Quantum Max Cut on a graph with 6 vertices and 11 edges

On 6 qubits, hᵢⱼ = (1 − SWAPᵢⱼ)/2 projects on a singlet. Bound the top eigenvalue λ of Σ hᵢⱼ over the 11 edges 1–2, 1–3, 1–5, 2–3, 2–5, 3–4, 3–5, 3–6, 4–5, 4–6, 5–6.

Bounds are rounded outwards (lower ones down, upper ones up). Percentages come from the printed bounds, and the share of λ that the matching achieves is rounded down.

Any state's score bounds λ from below. A maximum cut, {1,2,4,6} | {3,5}, misses 1–2, 3–5, 4–6, and scores 8/2 as a product state. Singlets on the matching 1–2, 3–6, 4–5 leave 1/4 on the other edges, and score 3 + 8/4 = 5.

From above, a star of d edges has Σh ≤ (d+1)/2, so the positive parts of 2⟨h⟩ − 1 form a fractional matching. Its dual, yᵢ + yⱼ ≥ 1 with y = 1/2 on every vertex, gives λ ≤ (11 + 3)/2 = 7.

Squares of Hermitian operators are nonnegative, and expand by h² = h and {hᵢⱼ, hᵢₖ} = (hᵢⱼ + hᵢₖ − hⱼₖ)/2. Images are under the 16 symmetries generated by (4 6), (3 5), (1 2) and (1 4)(2 6).
  (7 − 3(h₁₃ + h₂₃ + h₃₄ + h₃₆) − 4h₃₅)² = 49 − 13.5(h₁₃ + h₂₃ + h₃₄ + h₃₆) − 16h₃₅ − 4.5(h₁₂ + h₁₄ + h₁₆ + h₂₄ + h₂₆ + h₄₆) − 6(h₁₅ + h₂₅ + h₄₅ + h₅₆), weight 4, 2 images
  (3 − 2(h₁₂ + h₁₃ + h₂₃))² = 9 − 6(h₁₂ + h₁₃ + h₂₃), weight 7, 4 images
The weighted sum is ≥ 0, with constant 2×4×49 + 4×7×9 = 644. Dropping non-edges, each coefficient of −h should reach 120:
  1–2, 4–6: 2×4×4.5 + 2×7×6 = 120
  8 edges like 1–3: 4×13.5 + 4×6 + 7×6 = 120
  3–5: 2×4×16 = 128
So λ ≤ 644/120 < 5.3667.

Diagonalization certifies 4.99999 ≤ λ ≤ 5.00001. Measured from the lower end, the stars are 40% off and these squares 7.3%. At level k of a hierarchy, a semidefinite program finds the best sum of squares of degree-k polynomials in Paulis or swaps:
  Pauli level 1 (4 moments): λ ≤ 6.5001, 30% off
  swap level 1 (12 moments): λ ≤ 5.1404, 2.8% off
  Pauli level 2 (12 moments): λ ≤ 5.0614, 1.2% off
  swap level 2 (16 moments): λ ≤ 5.00001, <0.001% off

Uncertified ⟨h⟩ at swap level 1 (in brackets, one of several top eigenstates, symmetrized), for one edge of each symmetry class: 0.43 (0.50) on 1–2, 0.52 (0.50) on 1–3, 0.14 (0.00) on 3–5.

Total spin 3 scores 0. For each lower total spin S, the top eigenvalue, and its bound from swap level 1 with ⟨hS²⟩ = S(S+1)⟨h⟩ imposed:
  S = 2, irrep [5,1], dimension 6 − 1 = 5: 3; bound 3.001
  S = 1, irrep [4,2], dimension 15 − 6 = 9: 5; bound 5.001
  S = 0, irrep [3,3], dimension 20 − 15 = 5: 5; bound 5.001
Only S = 0 and 1 have bounds reaching λ.

By the printed squares alone, the matching achieves 5/5.3667 ≥ 93.1% of λ.